Free energy of the hard-core lattice gas on the square lattice

The infinite square lattice has a site at each integer (x,y). Bonds join sites that differ by (1,0) or (0,1). Each site holds n = 0 or 1 particles. The Boltzmann weight has a factor (1 − nᵢnⱼ) for each bond and 2^nᵢ for each site. Bound κ = lim Z^(1/N), where Z sums these weights on a rectangle of N sites with free boundaries. The free energy per site is −kT ln κ.

Bounds are rounded outwards (lower ones down, upper ones up). Gaps and percentages come from the printed numbers.

Let λₙ and μₙ be the growth factors of Z per row on an open strip and on a cylinder, with rows of n sites. Building Z column by column instead uses a matrix S that is symmetric, because the weights are mirror symmetric. Rayleigh's principle for S, with half of a strip as trial vector, gives κ^(n−m) ≥ λₙ/λₘ for odd m < n, and tr Sⁿ gives κⁿ ≤ μₙ for even n (Calkin–Wilf).

Each growth factor is the top eigenvalue of a transfer matrix T. Rows equivalent under spatial symmetry form one class. Entry (i, j) sums the weights of all rows of class j that can follow one of class i. Rows that are forbidden, or that nothing can follow, are left out.

Strip of 1, on 0, 1: T = [1 2; 1 0], so λ₁ = 2.
Strip of 2, on 00, 01: T = [1 4; 1 2], so λ₂ = (3 + √17)/2 ≈ 3.5616. Closing it changes nothing, so μ₂ = λ₂.
Strip of 3, on 000, 001, 010, 101: T = [1 4 2 4; 1 2 2 0; 1 4 0 4; 1 0 2 0] maps (38, 22, 29, 15) to (244, 140, 186, 96), so 140/22 ≤ λ₃ ≤ 244/38. Numerically, λ₃ ≈ 6.3973.
Cylinder of 3, on 000, 001: T = [1 6; 1 4], so μ₃ = (5 + √33)/2 ≈ 5.3723.
Strip of 4, on 0000, 0001, 0010, 0101, 1001: T = [1 4 4 8 4; 1 2 4 4 0; 1 4 2 4 4; 1 2 2 4 0; 1 0 4 0 0] maps (51, 31, 36, 25, 17) to (587, 357, 415, 285, 195), so 285/25 ≤ λ₄ ≤ 415/36. Numerically, λ₄ ≈ 11.483.
Cylinder of 4, on 0000, 0001, 0101: T = [1 8 8; 1 6 4; 1 4 4] has the characteristic factor x² − 10x − 8, so μ₄ = 5 + √33 ≈ 10.745.
Strip of 5, on 00000, 00001, 00010, 00100, 00101, 01001, 01010, 10001, 10101: T = [1 4 4 2 8 8 4 4 8; 1 2 4 2 4 4 4 0 0; 1 4 2 2 8 4 0 4 8; 1 4 4 0 0 8 4 4 0; 1 2 4 0 0 4 4 0 0; 1 2 2 2 4 4 0 0 0; 1 4 0 2 8 0 0 4 8; 1 0 4 2 0 0 4 0 0; 1 0 4 0 0 0 4 0 0] maps (32, 19, 24, 21, 14, 13, 19, 12, 10) to (666, 392, 490, 432, 294, 268, 390, 246, 204), so 204/10 ≤ λ₅ ≤ 294/14. Numerically, λ₅ ≈ 20.614.
Strip of 6, on 000000, 000001, 000010, 000100, 000101, 001001, 001010, 010001, 010010, 010101, 100001, 100101: T = [1 4 4 4 8 8 8 8 4 16 4 16; 1 2 4 4 4 4 8 4 4 8 0 0; 1 4 2 4 8 8 4 4 0 8 4 16; 1 4 4 2 4 4 4 8 4 8 4 8; 1 2 4 2 4 0 4 4 4 8 0 0; 1 2 4 2 0 4 4 4 4 0 0 0; 1 4 2 2 4 4 4 4 0 8 4 8; 1 2 2 4 4 4 4 4 0 8 0 0; 1 4 0 4 8 8 0 0 0 0 4 16; 1 2 2 2 4 0 4 4 0 8 0 0; 1 0 4 4 0 0 8 0 4 0 0 0; 1 0 4 2 0 0 4 0 4 0 0 0] maps (35, 21, 25, 24, 16, 13, 19, 16, 17, 13, 12, 9) to (1295, 777, 933, 879, 601, 485, 697, 583, 639, 483, 451, 327), so 327/9 ≤ λ₆ ≤ 639/17. Numerically, λ₆ ≈ 37.005.
Cylinder of 6, on 000000, 000001, 000101, 001001, 010101: T = [1 12 24 12 16; 1 10 16 8 8; 1 8 12 4 8; 1 8 8 8 0; 1 6 12 0 8] maps (34, 23, 18, 14, 15) to (1150, 784, 610, 474, 508), so 1150/34 ≤ μ₆ ≤ 784/23. Numerically, μ₆ ≈ 33.938.
Cylinder of 8, on 00000000, 00000001, 00000101, 00001001, 00010001, 00010101, 00100101, 01010101: T = [1 16 32 32 16 64 64 32; 1 14 24 24 12 40 40 16; 1 12 20 16 8 32 24 16; 1 12 16 20 8 16 32 0; 1 12 16 16 12 32 16 16; 1 10 16 8 8 32 8 16; 1 10 12 16 4 8 24 0; 1 8 16 0 8 32 0 16] maps (57, 39, 30, 25, 29, 24, 18, 20) to (6233, 4271, 3277, 2697, 3129, 2591, 1947, 2169), so 2697/25 ≤ μ₈ ≤ 4271/39. Numerically, μ₈ ≈ 108.51.

Each eigenvalue lies between a Rayleigh quotient and the largest ratio (Tv)ᵢ/vᵢ of a positive vector (Collatz–Wielandt), and what follows uses those enclosures unrounded, or the exact values. The table skips some odd n, takes the best m, and gives the least gap so far in ln κ over the estimated entropy, Δ ≈ 0.39 per site.
n | m | κ ≥ | κ ≤ | gap/Δ | time
2 | 1 | 1.7807 | 1.8873 | 15% | <0.01 s
3 | 1 | 1.7884 | – | 14% | <0.01 s
4 | 3 | 1.7950 | 1.8105 | 2.2% | <0.01 s
5 | 3 | 1.7950 | – | 2.2% | <0.01 s
6 | 5 | 1.7951 | 1.7994 | 0.61% | <0.01 s
8 | 7 | 1.7951 | 1.7966 | 0.21% | <0.01 s
10 | 9 | 1.79513 | 1.79564 | 0.073% | 0.01 s
12 | 11 | 1.79513 | 1.79533 | 0.029% | 0.04 s
14 | 13 | 1.795133 | 1.795213 | 0.011% | 0.1 s
16 | 15 | 1.795133 | 1.795167 | 0.0049% | 0.7 s

Parity matters here: λ₃/λ₂ = 1.7962 exceeds κ and μ₃^(1/3) = 1.751 is below κ.

Altogether 0.585079 ≤ ln κ ≤ 0.585099. Averaging each interaction independently, like Pauling, gives κ ≈ 3 × (5/9)² = 0.92593, whose logarithm lies 170% of Δ below the lower bound.